Which orbitals give the best lower bound from a few operators: two C–H σ bonds of the cyanomethyl anion with its C3–H4 and C3–H5 bonds stretched to 1.25 Å

The cyanomethyl anion (C₂H₂N⁻, SMILES N#C[CH2-], with its heavy atoms numbered from the left), with its C3–H4 and C3–H5 bonds stretched from 1.09 to 1.25 Å. We keep 4 electrons in 4 localized RHF/cc-pVDZ orbitals, and freeze the other 18. Filled in the mean field: 1 = σ(C3–H4), 2 = σ(C3–H5). Empty: 3 = σ*(C3–H4), 4 = σ*(C3–H5).

Let a_p and b_p remove an up and a down electron from orbital p, and E_pq = a_p†a_q + b_p†b_q. Then H = Σ h_pq E_pq + ½ Σ (pq|rs) (E_pq E_rs − δ_qr E_ps) is defined by these rounded integrals, with h_pq = h_qp and (pq|rs) = (qp|rs) = (rs|pq). Any others are set to zero. That can drop small repulsion integrals, apart from their mean field, which we add to h. With that and the rounding, this H is only a model of the active space. Energies are in millihartree.
h11 = −1689, h22 = −1689, h33 = −1050, h44 = −1050, h12 = −126, h13 = −163, h14 = −43, h23 = −43, h24 = −163, h34 = −59
(11|11) = 619, (11|22) = 353, (11|33) = 591, (11|44) = 379, (22|22) = 619, (22|33) = 379, (22|44) = 591, (33|33) = 614, (33|44) = 411, (44|44) = 614
(12|12) = 13, (13|13) = 152, (14|14) = 18, (23|23) = 18, (24|24) = 152, (34|34) = 23
(11|12) = 18, (11|14) = −6, (11|23) = 31, (11|24) = 88, (11|34) = 5, (22|12) = 18, (22|13) = 88, (22|14) = 31, (22|23) = −6, (22|34) = 5, (33|12) = 15, (33|13) = 13, (33|14) = −6, (33|23) = 25, (33|24) = 104, (33|34) = −3, (44|12) = 15, (44|13) = 104, (44|14) = 25, (44|23) = −6, (44|24) = 13, (44|34) = −3
(12|13) = 14, (12|14) = 12, (12|23) = 12, (12|24) = 14, (12|34) = 12, (13|14) = 8, (13|23) = −5, (13|24) = 41, (13|34) = −11, (14|23) = 10, (14|24) = −5, (14|34) = 17, (23|24) = 8, (23|34) = 17, (24|34) = −11

E₀ is the lowest energy of this finite-basis H for 4 electrons with total spin 0. ⟨H⟩ is linear in the moments γ_pq = ⟨E_pq⟩ and Γ(pq|rs) = ⟨E_pq E_rs⟩ − δ_qr γ_ps, the spin-free one- and two-electron reduced density matrices (RDMs). As H is real, we can take the state to be real, with γ_pq = γ_qp and Γ(pq|rs) = Γ(rs|pq) = Γ(qp|sr). Minimizing ⟨H⟩ over all values of the moments that meet a chosen set of necessary conditions is a semidefinite program, and gives a lower bound (the variational 2-RDM method, or bootstrap).

Our operators are the excitations E_pq, the triplet excitations M_pq = √6 b_p†a_q, the singlet pairs S_pq = b_q a_p + b_p a_q, the triplet pairs T_pq = √6 a_q a_p, the hole pairs S† and T†, and c_p = √2 a_p and c†. The square roots only clear fractions. Averaging a state over all directions of its spin leaves γ and Γ unchanged, so we always do so, for trial states too. Then γ and Γ determine the averages of our operators' products. Normal ordering gives
⟨E_pq†E_rs⟩ = δ_pr γ_qs + Γ(qp|rs)
⟨M_pq†M_rs⟩ = 3δ_pr γ_qs − Γ(qp|rs) − 2Γ(qs|rp)
⟨S_pq†S_rs⟩ = Γ(pr|qs) + Γ(ps|qr)

The N-representability conditions that we impose are:
- Sum rules, two for the number of electrons and one for the total spin: Σ γ_pp = 4, Σ_r Γ(pq|rr) = 3γ_pq and Σ_r Γ(pr|rq) = 0.
- Box bounds: 0 ≤ γ_pp ≤ 2, 0 ≤ Γ(pp|qq) ≤ 4, and any other γ is within ±1 and Γ within ±2.
- ⟨A†A⟩ ≥ 0 for each single operator A above.
- The square O†O has ⟨O†O⟩ ≥ 0 for every real combination O of the operators in a chosen basis, so that their moment matrix ⟨A†B⟩ is positive semidefinite. It has a block for each type of operator, and the constant 1 counts as type E. Complete blocks give the P (S, T), Q (S†, T†) and G (E, M) conditions.

This H is small enough to diagonalize, so we do that first. To make a trial state, we take the main kets of the exact lowest state, and optimize and round their amplitudes. This trial state, which we don't normalize, gives an upper bound. In its kets, pq creates the singlet pair a_p†b_q† + a_q†b_p†, and pp creates a_p†b_p†.
ψ = 100|11 22⟩ − 11|11 44⟩ − 11|22 33⟩ − |11 34⟩ − |12 33⟩ + |12 34⟩ − |12 44⟩ − |13 24⟩ − |22 34⟩ + |33 44⟩
Its energy is U ≈ −4168.365, and its correlation energy, counted from its first ket, is 36. The orbitals hold 1.97, 1.97, 0.03 and 0.03 electrons. By the gap we mean U minus the lower bound, and by a gain or loss a rise or fall of the lower bound. We also solve with complete blocks beforehand, and use that bound and E₀ to judge our progress and decide when to stop.

We start with an empty basis. The bound is then −8726.

A complete block is the same condition in any orbitals, but a few operators are not, and nor are the box bounds. We add up to 22 operators in these orbitals, and then start again in delocalized orbitals and atom-centred orbitals that span the same space. To set that budget, we made a first run in each set of orbitals, not shown here. Each could go past 10 operators while its gap was still large, but had to stop once it had 22 or more. They added 22, 24 and 22 respectively, and all three were cut off with their gaps still large. We took the smallest number, but at least 10. At each step we look for single operators or small groups that would rule out the current minimizer, and shortlist them, mainly by cheap estimates that use ψ. We try each candidate by solving again, and keep the one that raises the bound most per operator. Those that we show or work through are picked afterwards: the winner, and a sample that favours large gains and violations. Choices are made before rounding, and ties or very near ties are broken arbitrarily. Gains, losses and computed bounds follow from the rounded gaps, so a very small gain or loss shows as zero. Moments, matrix entries, weights and other diagnostics are each rounded from unrounded values, so they can disagree in the last digits, or show as zero when small. Numbers are computed in floating point unless they are called proved. Proved bounds are rounded outwards, and the windows between them come from the printed numbers, as do percentages. By the minimizer we mean the optimal moments, taken near their analytic centre if they aren't unique.

The dual solution is a certificate: it writes ⟨H⟩ as the bound plus nonnegative terms, such as weighted squares. A term's slack is its value in ψ, so the slacks add up to the gap and show where the bound, or ψ, falls short. In a tight certificate, an operator's square can therefore have a large weight only if the operator nearly annihilates ψ. A certificate's split into squares isn't unique, so squares that we quote in different places can come from different splits.

Step 1. The gap is 4558. We try 22 candidates, and show 12.
Terms with most slack, taking at most one from each block: 152(2 + Γ(13|13)) has 271; 152(2 + Γ(24|24)) has 271.
(a) The minimizer has Γ(13|42) = −2 (0.01 in ψ; coefficient 82 in ⟨H⟩, counting every term with this moment) and Γ(13|44) = −2 (0.00 in ψ; coefficient 208 in ⟨H⟩). For A = S14, B = S23, C = S34 and D = S12,
⟨A†A⟩ = Γ(11|44) + Γ(14|41) = 0
⟨A†B⟩ = Γ(12|43) + Γ(13|42) = −4, ⟨B†B⟩ = Γ(22|33) + Γ(23|32) = 0
⟨A†C⟩ = Γ(13|44) + Γ(14|43) = −4, ⟨B†C⟩ = Γ(23|34) + Γ(24|33) = −4, ⟨C†C⟩ = Γ(33|44) + Γ(34|43) = 0
⟨A†D⟩ = Γ(11|24) + Γ(12|41) = −4, ⟨B†D⟩ = Γ(12|23) + Γ(13|22) = −4, ⟨C†D⟩ = Γ(13|24) + Γ(14|23) = −4, ⟨D†D⟩ = Γ(11|22) + Γ(12|21) = 2
So O = A + B + C + 0.9D has ⟨O†O⟩ = −44, against 1.5 in ψ.
Adding S12, S14, S23 and S34 would constrain Γ(13|44), Γ(24|33), Γ(13|42), Γ(13|24) and 8 more, whose box-bound terms have slack 199 + 199 + 165 + 159 + 847 = 1569. They gain 1575.
(b) The minimizer has Γ(22|24) = 2 (0.00 in ψ; coefficient 0 in ⟨H⟩) and Γ(12|23) = −2 (0.00 in ψ; coefficient 24 in ⟨H⟩). For A = M13, B = M22 and C = M24,
⟨A†A⟩ = 3γ33 − 2Γ(11|33) − Γ(13|31) = 0
⟨A†B⟩ = −2Γ(12|23) − Γ(13|22) = 6, ⟨B†B⟩ = 3γ22 − 3Γ(22|22) = 0
⟨A†C⟩ = −2Γ(12|43) − Γ(13|42) = 6, ⟨B†C⟩ = 3γ24 − 3Γ(22|24) = −6, ⟨C†C⟩ = 3γ44 − 2Γ(22|44) − Γ(24|42) = 0
So O = A − B − C has ⟨O†O⟩ = −36, against 0.1 in ψ.
Adding M13, M22 and M24 would constrain Γ(13|42), Γ(22|24), Γ(13|22), Γ(12|23) and Γ(12|43), whose box-bound terms have slack 165 + 153 + 135 + 112 + 48 = 613. They gain 790.
Gains from other candidates: E24, E33 and E42 → 475; M11, M13 and M24 → 790; M11, M13, M24 and M33 → 1544; M11 and M23 → 150; M13 and M44 → 350; M14 and M22 → 150; M23 and M43 → 298; S14, S23 and S34 → 908; S12†, S14† and S23† → 736; S12†, S14†, S23† and S34† → 1381.
We keep S12, S14, S23 and S34.

Step 2. The gap is 2983. We try 22 candidates, and show 12.
Terms with most slack: 152(2 + Γ(13|13)) has 271; 152(2 + Γ(24|24)) has 271; 58(2 − Γ(12|43)) has 117.
(a) The minimizer has Γ(13|13) = −2 (−0.22 in ψ; coefficient 152 in ⟨H⟩), γ11 = 1.98, γ33 = 0.02 and Γ(13|31) = 0. For O = E13 + 0.6 E31,
⟨O†O⟩ = [γ33 + Γ(13|31)] + 0.36[γ11 + Γ(13|31)] + 1.2Γ(13|13) = 0.02 + 0.71 − 2.40 = −1.67, against 0.48 in ψ.
Adding E13 and E31 would constrain Γ(13|13), whose box-bound term has slack 271. They gain 261.
(b) The minimizer has Γ(13|34) = 2 (0.00 in ψ; coefficient −22 in ⟨H⟩), Γ(14|33) = 2 (0.00 in ψ; coefficient −12 in ⟨H⟩), Γ(11|33) = 0, Γ(33|44) = 0.04 and Γ(34|43) = −0.02. For O = S13 − S34,
⟨O†O⟩ = [Γ(11|33) + Γ(13|31)] + [Γ(33|44) + Γ(34|43)] − 2[Γ(13|34) + Γ(14|33)] = 0.00 + 0.02 − 8.00 = −7.98, against less than 0.01 in ψ.
Adding S13 would constrain Γ(14|33), Γ(11|23), Γ(12|31), Γ(13|34) and 2 more, whose box-bound terms have slack 81 + 67 + 60 + 40 + 64 = 312. It gains 334.
Gains from other candidates: M13 and M31 → 264; M24 and M42 → 264; S11 and S13 → 587; S13, S22 and S44 → 983; S22 → 202; S24 → 334; S33 → 215; S44 → 215; S11†, S24† and S33† → 395; S11† and S33† → 281.
We keep S13, which takes a singlet pair from σ(C3–H4) and σ*(C3–H4). Since S13 takes an electron from the nearly empty σ*(C3–H4), it nearly annihilates ψ, and its square averages to only 0.0021 there. The new certificate has S13 in the square of S13 + 0.08 S12 − 0.07 S34 + 0.03 S14 + …, with weight 298, and its cross terms with S13 supply 50 of the coefficient 62 of Γ(11|23) in ⟨H⟩.

Step 3. The gap is 2649. We try 22 candidates, and show 8.
(a) The minimizer has Γ(12|34) = −2 (0.00 in ψ; coefficient 24 in ⟨H⟩), Γ(14|32) = −2 (0.00 in ψ; coefficient 20 in ⟨H⟩), Γ(11|33) = 0.01, Γ(13|31) = 0.01, Γ(22|44) = 0 and Γ(24|42) = 0. For O = S13 + S24,
⟨O†O⟩ = [Γ(11|33) + Γ(13|31)] + [Γ(22|44) + Γ(24|42)] + 2[Γ(12|34) + Γ(14|32)] = 0.02 + 0.00 − 8.00 = −7.98, against 0.01 in ψ.
Adding S24 would constrain Γ(14|22), Γ(12|34), Γ(23|44), Γ(14|32) and 5 more, whose box-bound terms have slack 64 + 48 + 48 + 40 + 112 = 312. It gains 266.
(b) The minimizer has Γ(13|43) = 2 (0.00 in ψ; coefficient −22 in ⟨H⟩) and Γ(23|43) = −2 (0.00 in ψ; coefficient 34 in ⟨H⟩). For A = S14, B = S24, C = S33 and D = S11,
⟨A†A⟩ = Γ(11|44) + Γ(14|41) = 0.04
⟨A†B⟩ = Γ(12|44) + Γ(14|42) = 4, ⟨B†B⟩ = Γ(22|44) + Γ(24|42) = 0
⟨A†C⟩ = 2Γ(13|43) = 4, ⟨B†C⟩ = 2Γ(23|43) = −4, ⟨C†C⟩ = 2Γ(33|33) = 0
⟨A†D⟩ = 2Γ(11|14) = 4, ⟨B†D⟩ = 2Γ(12|14) = −4, ⟨C†D⟩ = 2Γ(13|13) = −4, ⟨D†D⟩ = 2Γ(11|11) = 3.90
So O = A − B − C − 0.8D has ⟨O†O⟩ = −41, against 1.9 in ψ.
Adding S11, S24 and S33 would constrain Γ(13|13), Γ(11|14), Γ(23|33), Γ(23|43) and 15 more, whose box-bound terms have slack 271 + 124 + 120 + 68 + 564 = 1147. They gain 1069, and separately they gain 253, 266 and 241.
Gains from other candidates: E24 and E42 → 261; M11 and M14 → 78; M13 and M31 → 265; M24 and M42 → 265; S11 → 253; S44 → 184.
We keep S11, S24 and S33. To see why S33 and S11 go together, note that S33|22 33⟩ = S11|11 22⟩. These kets have amplitudes −11 and 100 in ψ, so they cancel in S33 + 0.11 S11. Its square averages to 0.00081 in ψ, against 0.048 for S33 alone. The new certificate has S11 in the square of S33 − 0.41 S14 − 0.29 S13 + 0.21 S11 + …, with weight 184, and its cross terms with S11 supply all of the coefficient 152 of Γ(13|13) in ⟨H⟩.

In tables, O combines the new operators, and perhaps some already in the basis, so that its square has a negative average at the minimizer.

Steps 4 to 14, showing only what we keep:
step | gap | add | O | ⟨O†O⟩ | in ψ | gain
4 | 1580 | S44 | S13 + S44 | −8.0 | 0.05 | 359
5 | 1221 | S22 | S13 + S22 + S44 | −12 | 3.1 | 594
6 | 627 | E12, E14, E34 | E12 + E14 − E34 | −12 | 0.1 | 200
7 | 427 | E32 | E14 − 0.6 E32 | −1.6 | 0.70 | 96
8 | 331 | 1 | E12 − 0.6 | −0.78 | 0.38 | 76
9 | 255.0 | E24 | E24 + E34 | −3.7 | 0.05 | 58.4
10 | 196.6 | E33 | E14 − E33 | −3.7 | 0.05 | 85.9
11 | 110.7 | E21 | E21 + E34 | −3.9 | 0.05 | 25.0
12 | 85.7 | E11 | E12 − 0.6 E11 + 0.7 | −0.60 | 0.28 | 17.6
13 | 68.1 | E13, E42 | E13 + 0.8 E24 + 0.4 E42 | −0.50 | 0.19 | 44.2
14 | 23.93 | E31 | E13 + 0.9 E24 + 0.3 E31 + 0.3 E42 | −0.16 | 0.11 | 13.47

With 22 operators added, the bound is −4178.83 and the gap is 10.46.

The sum-of-squares certificate for the conditions that we chose, rounded to rational numbers and verified in exact arithmetic, proves E₀ ≥ −4178.83. These are some of its main squares:
weight | operator | slack
271 | E24 + 0.27 E11 + 0.24 E33 − 0.55 + … | 1.4
235 | E11 + 0.89 E33 − 0.45 E13 − 2 + … | 0.4
232 | S33 − 0.13 S14 + 0.13 S11 + 0.06 S23 + … | 0.7
The sum E11 + E33 counts the electrons in σ(C3–H4) and σ*(C3–H4) together, and that number fluctuates much less than its parts: its variance is 0.00078 in ψ, against 0.049 for E11 alone.
The sum E11 + E33 counts the electrons in σ(C3–H4) and σ*(C3–H4) together, and that number fluctuates much less than its parts: its variance is 0.00078 in ψ, against 0.049 for E33 alone.
Since S33 takes an electron from the nearly empty σ*(C3–H4), it nearly annihilates ψ, and its square averages to only 0.048 there.

With the trial state, we have proved −4178.83 ≤ E₀ ≤ −4168.36, a window of 10.47, or 29% of ψ's correlation energy. Our earlier diagonalization gave E₀ ≈ −4168.81, so the lower bound is off by 10.02 and the upper by 0.45.

Now take delocalized orbitals. In terms of the first set of orbitals χ, they are:
1 = σ(C3–H4) + σ(C3–H5) ≈ 0.71χ1 + 0.71χ2
2 = σ(C3–H4) − σ(C3–H5) ≈ 0.71χ1 − 0.71χ2
3 = σ*(C3–H4) + σ*(C3–H5) ≈ 0.71χ3 + 0.71χ4
4 = σ*(C3–H4) − σ*(C3–H5) ≈ 0.71χ3 − 0.71χ4
The integrals are rounded afresh, so E₀ may change a little:
h11 = −1815, h22 = −1562, h33 = −1109, h44 = −991, h13 = −206, h24 = −121
(11|11) = 535, (11|22) = 473, (11|33) = 516, (11|44) = 483, (22|22) = 463, (22|33) = 463, (22|44) = 477, (33|33) = 529, (33|44) = 489, (44|44) = 542
(12|12) = 133, (13|13) = 114, (14|14) = 47, (23|23) = 72, (24|24) = 107, (34|34) = 101
(11|13) = 83, (11|24) = 33, (22|13) = 30, (22|24) = 29, (33|13) = 74, (33|24) = 22, (44|13) = 62, (44|24) = 77
(12|14) = −25, (12|23) = −62, (12|34) = 106, (13|24) = 82, (14|23) = 51, (14|34) = −30, (23|34) = −61

As before, we first diagonalize H, solve with complete blocks, and make a trial state:
ψ = 200|11 22⟩ − 15|11 44⟩ − 15|22 33⟩ − 12|11 33⟩ + 9|12 34⟩ − 6|22 44⟩ + 3|33 44⟩ − 2|13 24⟩
Its energy is U ≈ −4166.570, and its correlation energy, counted from its first ket, is 37. The orbitals hold 1.98, 1.97, 0.03 and 0.02 electrons.

With the same starting basis, the bound is −9078.

Steps 1 to 4, showing only what we keep:
step | gap | add | O | ⟨O†O⟩ | in ψ | gain
1 | 4911 | S12†, S14†, S23†, S34† | S12† − S14† − S23† + 0.9 S34† | −44 | 1.3 | 1841
2 | 3070 | M12, M14, M21, M23 | M21 − M23 − 0.9 M12 + 0.9 M14 | −42 | 0.2 | 1300
3 | 1770 | M34 | M23 + M34 | −12 | 0.1 | 388
4 | 1382 | M43 | M14 + M43 | −12 | 0.1 | 370

Step 5. The gap is 1012. We try 22 candidates, and show 10.
Slack in each block or other part of the certificate, leaving out any that rounds to zero: box bounds 980, single operators 9, M 19, S† 4.
Terms with most slack: 114(2 + Γ(13|13)) has 211; 107(2 + Γ(24|24)) has 198.
The off-diagonal moments that lower the minimizer's energy most, relative to ψ, are Γ(11|13) = −1.99 (0.00 in ψ; coefficient 166 in ⟨H⟩), Γ(24|44) = −2 (0.00 in ψ; coefficient 154 in ⟨H⟩) and Γ(13|24) = −2 (−0.13 in ψ; coefficient 164 in ⟨H⟩).
add | O | ⟨O†O⟩ | in ψ | gain
E13, E31 | E13 + 0.6 E31 | −1.7 | 0.55 | 197
E24, E31, E44 | E24 + 0.8 E44 + 0.5 E31 | −4.7 | 0.41 | 299
E24, E44 | E24 + E44 | −3.9 | 0.06 | 186
M13, M33 | M13 + M33 | −12 | 0.1 | 36
M22, M24, M44 | M24 + 0.7 M22 − 0.7 M44 | −17 | 0.1 | 191
M24, M44 | M24 − M44 | −12 | 0.1 | 189
M32 | M23 − 0.6 M32 | −5.0 | 1.7 | 217
M41 | M14 − 0.6 M41 | −5.0 | 1.9 | 179
S11, S33 | S33 + 0.6 S11 | −3.3 | 1.1 | 178
S22†, S24†, S33† | S22† − 0.8 S24† + 0.5 S33† | −9.3 | 0.79 | 271
We keep M32.

Step 6. The gap is 795. We try 22 candidates, and show 11.
(a) The minimizer has Γ(24|44) = −2 (0.00 in ψ; coefficient 154 in ⟨H⟩) and Γ(14|14) = −2 (−0.06 in ψ; coefficient 47 in ⟨H⟩). For A = S44, B = S11, C = S24 and D = S33,
⟨A†A⟩ = 2Γ(44|44) = 0.28
⟨A†B⟩ = 2Γ(14|14) = −4, ⟨B†B⟩ = 2Γ(11|11) = 3.71
⟨A†C⟩ = 2Γ(24|44) = −4, ⟨B†C⟩ = 2Γ(12|14) = 0.12, ⟨C†C⟩ = Γ(22|44) + Γ(24|42) = 0.13
⟨A†D⟩ = 2Γ(34|34) = −0.25, ⟨B†D⟩ = 2Γ(13|13) = −4, ⟨C†D⟩ = 2Γ(23|43) = 0.08, ⟨D†D⟩ = 2Γ(33|33) = 0.24
So O = A + 0.7B + 0.7C + 0.5D has ⟨O†O⟩ = −12, against 1.6 in ψ.
Adding S11, S24, S33 and S44 would constrain Γ(13|13), Γ(24|44) and Γ(14|14), whose box-bound terms have slack 211 + 192 + 91 = 494. They gain 455.
(b) The minimizer has Γ(24|44) = −2 (0.00 in ψ; coefficient 154 in ⟨H⟩), γ44 = 0.14, Γ(24|42) = −0.14 and Γ(44|44) = 0.14. For O = E24 + 0.9 E44,
⟨O†O⟩ = [γ44 + Γ(24|42)] + 0.81[γ44 + Γ(44|44)] + 1.8Γ(24|44) = 0.00 + 0.23 − 3.60 = −3.37, against 0.05 in ψ.
Adding E24 and E44 would constrain Γ(24|44), whose box-bound term has slack 192. They gain 185.
(c) The minimizer has Γ(14|14) = −2 (−0.06 in ψ; coefficient 47 in ⟨H⟩), γ11 = 1.86, Γ(11|44) = 0.01 and Γ(14|41) = 0.01. For O = M14 − 0.7 M41,
⟨O†O⟩ = [3γ44 − 2Γ(11|44) − Γ(14|41)] + 0.49[3γ11 − 2Γ(11|44) − Γ(14|41)] + 4.2Γ(14|14) = 0.39 + 2.72 − 8.40 = −5.29, against 2.7 in ψ.
Adding M41 would constrain Γ(14|14), whose box-bound term has slack 91. It gains 113.
Gains from other candidates: E24 and E42 → 168; M11 and M13 → 38; S11, S24 and S44 → 256; S11, S33 and S44 → 275; S24 and S44 → 182; S11†, S13†, S24† and S44† → 270; S11†, S24† and S44† → 232; S24† and S44† → 154.
We keep S11, S24, S33 and S44.

Step 7. The gap is 340. We try 22 candidates, and show 13.
Terms with most slack: 107(2 + Γ(24|24)) has 198; the square of M14 + 0.45 M21 − 0.43 M32 + 0.31 M23 + … with weight 67 has 52.
(a) The minimizer has Γ(24|24) = −2 (−0.15 in ψ; coefficient 107 in ⟨H⟩), Γ(22|22) = 1.78 and Γ(44|44) = 0.20. For O = S44 + 0.7 S22,
⟨O†O⟩ = 2Γ(44|44) + 0.98Γ(22|22) + 2.8Γ(24|24) = 0.40 + 1.74 − 5.60 = −3.46, against 1.5 in ψ.
Adding S22 would constrain Γ(24|24), whose box-bound term has slack 198. It gains 208.
(b) The minimizer has Γ(13|33) = 2 (0.00 in ψ; coefficient 148 in ⟨H⟩), Γ(11|13) = −1.76 (0.00 in ψ; coefficient 166 in ⟨H⟩), γ11 = 1.80, γ13 = 0.36, γ33 = 0.21, Γ(11|11) = 1.80, Γ(11|33) = 0.39, Γ(13|31) = −0.21 and Γ(33|33) = 0.21. For O = M13 − 0.7 M11 + 0.7 M33,
⟨O†O⟩ = [3γ33 − 2Γ(11|33) − Γ(13|31)] + 0.49[3γ11 − 3Γ(11|11)] + 0.49[3γ33 − 3Γ(33|33)] − 1.4[3γ13 − 3Γ(11|13)] − 4.2Γ(13|33) + 0.98[Γ(11|33) + 2Γ(13|31)] = 0.06 + 0.00 + 0.00 − 8.90 − 8.40 − 0.03 = −17.27, against 0.1 in ψ.
Adding M11, M13 and M33 would constrain Γ(13|33), whose box-bound term has slack 36. They gain 51, though none of them helps alone.
(c) For O = M11 − M13,
⟨O†O⟩ = [3γ11 − 3Γ(11|11)] + [3γ33 − 2Γ(11|33) − Γ(13|31)] − 2[3γ13 − 3Γ(11|13)] = 0.00 + 0.06 − 12.72 = −12.66, against 0.1 in ψ.
Adding M11 and M13 gains 38, though neither helps alone.
Gains from other candidates: E11, E13 and E33 → 39; E13, E31 and E33 → 48; E13 and E33 → 36; E24 and E31 → 45; E24 and E42 → 159; E31 and E33 → 27; M24 and M42 → 188; M41 → 26; S13 → 50; S22† and S44† → 144.
We keep S22. The new certificate has S22 in the square of S33 + 0.85 S44 + 0.42 S22 + 0.27 S11 + …, with weight 76, and its cross terms with S22 supply all of the coefficient 107 of Γ(24|24) in ⟨H⟩.

Steps 8 to 12, showing only what we keep:
step | gap | add | O | ⟨O†O⟩ | in ψ | gain
8 | 131.9 | S13 | S13 − S33 | −7.6 | 0.05 | 47.3
9 | 84.6 | E24, E31 | E24 + 0.5 E31 | −0.84 | 0.38 | 33.3
10 | 51.3 | E42 | E24 + 0.2 E31 + 0.2 E42 | −0.075 | 0.068 | 7.7
11 | 43.6 | E13 | E13 + 0.7 E24 + 0.3 E31 + 0.3 E42 | −0.22 | 0.13 | 8.9
12 | 34.7 | E44 | E13 + 0.6 E44 + 0.2 E31 | −0.066 | 0.052 | 2.0

With 22 operators added, the bound is −4199.3 and the gap is 32.7.

The sum-of-squares certificate for the conditions that we chose, rounded to rational numbers and verified in exact arithmetic, proves E₀ ≥ −4199.3. These are some of its main squares:
weight | operator | slack
266 | S12† + 0.19 S14† − 0.18 S23† + 0.18 S34† | 3.4
103 | E13 + 0.34 E24 + 0.22 E31 + 0.18 E44 + … | 3.6
94 | S44 + 0.62 S33 + 0.22 S22 − 0.15 S13 + … | 5.3
Note that S12†|12 34⟩ = −2 S34†|11 22⟩ and S12†|13 24⟩ = S34†|11 22⟩. In ψ, |12 34⟩, |13 24⟩ and |11 22⟩ have amplitudes 9, −2 and 200, so they cancel in S12† + 0.1 S34†. Its square averages to 0.00005 in ψ, against 0.020 for S12† alone.

With the trial state, we have proved −4199.3 ≤ E₀ ≤ −4166.5, a window of 32.8, or 89% of ψ's correlation energy. Our earlier diagonalization gave E₀ ≈ −4166.7, so the lower bound is off by 32.6 and the upper by 0.2.

Now take atom-centred orbitals. In terms of the first set of orbitals χ, they are:
1 = sp(C3→H4) ≈ 0.71χ1 + 0.70χ3
2 = s(H4) ≈ 0.70χ1 − 0.71χ3
3 = sp(C3→H5) ≈ 0.71χ2 + 0.70χ4
4 = s(H5) ≈ 0.70χ2 − 0.71χ4
The integrals are rounded afresh, so E₀ may change a little:
h11 = −1537, h22 = −1201, h33 = −1537, h44 = −1201, h12 = −315, h13 = −152, h14 = −25, h23 = −25, h24 = −32, h34 = −315
(11|11) = 772, (11|22) = 452, (11|33) = 613, (11|44) = 337, (22|22) = 744, (22|33) = 337, (22|44) = 228, (33|33) = 772, (33|44) = 452, (44|44) = 744
(12|12) = 12, (13|13) = 58, (14|14) = 5, (23|23) = 5, (34|34) = 12
(11|12) = −7, (11|13) = 22, (11|14) = 21, (11|23) = 5, (11|24) = −2, (11|34) = −25, (22|12) = 9, (22|13) = 16, (22|14) = 13, (22|23) = −19, (22|24) = −2, (22|34) = −8, (33|12) = −25, (33|13) = 22, (33|14) = 5, (33|23) = 21, (33|24) = −2, (33|34) = −7, (44|12) = −8, (44|13) = 16, (44|14) = −19, (44|23) = 13, (44|24) = −2, (44|34) = 9
(12|13) = 3, (12|23) = −2, (12|34) = 2, (13|14) = −5, (13|23) = −5, (13|34) = 3, (14|34) = −2

As before, we first diagonalize H, solve with complete blocks, and make a trial state:
ψ = 100|12 34⟩ + 80|11 34⟩ + 80|12 33⟩ + 78|12 44⟩ + 78|22 34⟩ + 69|11 44⟩ + 69|22 33⟩ + 60|11 33⟩ + 56|22 44⟩ − 7|11 24⟩ − 7|24 33⟩ − 4|11 23⟩ + 4|14 22⟩ − 4|14 33⟩ + 4|23 44⟩ − 3|11 22⟩ + 3|13 24⟩ − 3|33 44⟩ + 2|13 22⟩ + 2|13 44⟩
Its energy is U ≈ −4170.098, and its correlation energy, counted from the determinant of its most occupied natural orbitals, is 37. The orbitals hold 1.01, 0.99, 1.01 and 0.99 electrons.

With the same starting basis, the bound is −5891.

Step 1. The gap is 1721. We try 22 candidates, and show 6.
Terms with most slack: 160(1 − γ13) has 151; 58(2 + Γ(13|13)) has 116; 58(2 − Γ(14|44)) has 115.
Off the diagonal, the energy is lowered most by γ13 = 1 (0.05 in ψ; coefficient −304 in ⟨H⟩), Γ(13|13) = −2 (−0.01 in ψ; coefficient 58 in ⟨H⟩) and Γ(11|14) = −2 (0.01 in ψ; coefficient 42 in ⟨H⟩).
Gains from some candidates: E22 and E32 → 96; M31, M41, M43 and M44 → 248; M31, M41 and M44 → 169; S12 and S22 → 64; S14 and S44 → 119; S11† and S33† → 116.
A larger group can help where its members can't. So when progress is slow, we may also add many of a block's operators at once, and repeatedly drop those that the certificate needs least. Of the groups along the way that are small enough for one step (never over 14) and keep over 15% of the gain that the pruning starts with, we take the one that gains most per operator. Blocks that are hardly violated or lack fewer than four operators are left out. A dash means that the operators added gain too little to be worth pruning, or that pruning left no such group.
block | lowest eigenvalue if complete | missing operators | gain from all | group left by pruning | its gain | per operator
E | −14 | 17 | 1667 | 1, E11, E12, E13, E14, E21, E31, E32, E33, E34, E41, E43, E44 | 1590 | 122
M | −23 | 16 | 1658 | M12, M14, M21, M22, M23, M24, M31, M32, M34, M41, M42, M43, M44 | 1496 | 115
S | −15 | 10 | 1001 | S11, S12, S13, S14, S22, S23, S24, S33, S34, S44 | 1001 | 100
S† | −12 | 10 | 1139 | S11†, S12†, S13†, S14†, S22†, S23†, S24†, S33†, S34†, S44† | 1139 | 114
T | −10 | 6 | 361 | T12, T13, T14, T23, T24, T34 | 361 | 60
T† | −10 | 6 | 361 | T12†, T13†, T14†, T23†, T24†, T34† | 361 | 60
c | −1.0 | 4 | 56 | – | – | –
c† | −1.0 | 4 | 40 | – | – | –
We keep the constant, E11, E12, E13, E14, E21, E31, E32, E33, E34, E41, E43 and E44.

If a square averages to −v at the minimizer, forcing it up to zero should raise the bound by about kv²/2, where k is its stiffness. A new operator often gains more than that, since it allows other squares too. One extra solve gives the stiffness of every square: 1/k = gᵀ(∇²Φ)⁻¹g, where g is the gradient of that average with respect to the independent moments, and Φ = −μ Σ log det is the interior-point solver's barrier, summed over the blocks and scalar inequalities, at the central path's point with μ = gap/200. These estimates can be a poor guide, so we leave them out at steps where box bounds account for much of the gap, and out of a step's table, or its set of worked examples, if that has an estimate far above the gap.

Step 2. The gap is 131.3. We try 22 candidates, and show 7.
Terms with most slack: the square of E12 − 0.78 E13 − 0.68 E33 + 0.63 E21 + … with weight 59 has 42; 5.0(2 + Γ(23|23)) has 10.
Off the diagonal, the energy is lowered most by γ24 = 0.74 (−0.05 in ψ; coefficient −64 in ⟨H⟩), γ13 = 0.14 (0.05 in ψ; coefficient −304 in ⟨H⟩), Γ(22|23) = 0.67 (0.00 in ψ; coefficient −38 in ⟨H⟩) and γ23 = 0.31 (0.00 in ψ; coefficient −50 in ⟨H⟩).
add | lowest eigenvector of the enlarged matrix | eigenvalue −v | eigenvector's square in ψ | k | kv²/2 | gain
E23 | 0.7 E23 + 0.6 E32 + 0.3 E13 − 0.2 E12 + … | −2.0 | 0.31 | 53 | 106 | 74.4
M21, M23, M32 | 0.7 M32 − 0.6 M23 + 0.3 M21 | −5.3 | 1.4 | 5.4 | 76 | 21.7
M23, M32 | 0.7 M23 − 0.7 M32 | −4.6 | 1.4 | 4.5 | 48 | 7.7
S13, S22, S33 | 0.7 S22 + 0.6 S33 − 0.3 S13 | −3.8 | 0.72 | 12 | 87 | 24.6
S22, S23 | 0.7 S23 − 0.7 S22 | −0.69 | 0.63 | 58 | 14 | 8.5
S13†, S23† | 0.7 S13† + 0.7 S23† | −0.41 | 0.013 | 110 | 9.2 | 12.9
S22†, S33† | 0.7 S33† + 0.7 S22† | −3.5 | 0.77 | 10 | 61 | 8.8
We keep E23, which moves an electron from sp(C3→H5) to s(H4). The operator E23 + E13 puts an electron into the bonding combination of s(H4) and sp(C3→H4), φ2 + φ1 (where φ_p is orbital p), which already holds 1.97 electrons. So its square averages to only 0.030 in ψ, against 0.52 for E23 alone. The new certificate has E23 in the square of E13 + 0.91 E23 + 0.49 E33 − 1.3 + …, with weight 61.

Step 3. The gap is 56.9. We try 23 candidates, and show 8.
Terms with most slack: the square of E11 + E33 − 0.32 E12 − 1.8 + … with weight 260 has 19.
Off the diagonal, the energy is lowered most by γ24 = 0.15 (−0.05 in ψ; coefficient −64 in ⟨H⟩), γ13 = 0.077 (0.054 in ψ; coefficient −304 in ⟨H⟩) and Γ(12|12) = 0.08 (0.39 in ψ; coefficient 12 in ⟨H⟩).
add | eigenvector | −v | in ψ | k | kv²/2 | gain
E24 | 0.6 E24 − 0.4 E13 + 0.3 E14 − 0.3 E23 + … | −0.35 | 0.072 | 0.47 | <0.1 | 1.5
E42 | 0.6 E42 − 0.4 E31 − 0.3 E41 + 0.3 E32 + … | −0.40 | 0.073 | 0.49 | <0.1 | 1.5
M11, M12 | 0.9 M12 − 0.5 M11 | −0.081 | 0.048 | 1300 | 4.3 | 3.4
M11, M12, M34 | 0.8 M12 + 0.5 M34 − 0.4 M11 | −0.58 | 0.40 | 0.055 | <0.1 | 3.4
S11, S12, S22 | 0.6 S12 − 0.6 S22 − 0.6 S11 | −0.30 | 0.12 | 190 | 8.6 | 14.9
S11†, S12† | 0.9 S11† + 0.5 S12† | −0.045 | 0.033 | 3800 | 3.8 | 3.3
S11†, S12†, S22† | 0.6 S12† + 0.6 S11† + 0.6 S22† | −0.30 | 0.12 | 190 | 8.6 | 15.6
S33†, S34†, S44† | 0.6 S34† + 0.6 S33† + 0.6 S44† | −0.30 | 0.12 | 190 | 8.6 | 15.6
We keep S11†, S12† and S22†. The operator S12† + S22† puts an electron into the bonding combination of sp(C3→H4) and s(H4), φ1 + φ2, which already holds 1.97 electrons. So its square averages to only 0.045 in ψ, against 1.2 for S12† alone. The new certificate has S12† in the square of S12† + 0.7 S11† + 0.68 S22†, with weight 59, and its cross terms with S12† supply −326 of the coefficient −630 of γ12 in ⟨H⟩.

Steps 4 to 6, showing only what we keep:
step | gap | add | O | ⟨O†O⟩ | in ψ | gain
4 | 41.3 | E24 | E24 − 0.8 E33 + 0.7 E34 + 0.6 E14 | −0.67 | 0.14 | 6.0
5 | 35.3 | M33, M34, M43 | M33 − 0.9 M34 + 0.9 M43 | −1.1 | 0.36 | 19.8
6 | 15.49 | E42 | E42 − 0.8 E41 + 0.8 E43 − 0.8 E44 | −0.34 | 0.082 | 3.85

With 22 operators added, the bound is −4181.74 and the gap is 11.64.

The sum-of-squares certificate for the conditions that we chose, rounded to rational numbers and verified in exact arithmetic, proves E₀ ≥ −4181.75. These are some of its main squares:
weight | operator | slack
593 | E33 + 0.55 E44 + 0.51 E11 − 2.14 + … | 0.9
321 | E44 + 0.44 E34 − 0.36 E43 − 1.34 + … | 0.5
67 | M33 − 0.67 M34 + 0.61 M43 | 0.2

With the trial state, we have proved −4181.75 ≤ E₀ ≤ −4170.09, a window of 11.66, or 32% of ψ's correlation energy. Our earlier diagonalization gave E₀ ≈ −4170.13, so the lower bound is off by 11.62 and the upper by 0.04.

Each set of orbitals has its own trial state, and complete blocks would leave them gaps of 1.199, 0.930 and 0.801. So to compare them, we give how far each gap is above that:
operators added, at most | localized orbitals | delocalized orbitals | atom-centred orbitals
0 | 4557 | 4910 | 1720
4 | 2982 | 3069 | 1720
9 | 1220 | 1381 | 1720
13 | 426 | 794 | 130.5
18 | 84.5 | 83.7 | 34.5
22 | 9.26 | 31.8 | 10.84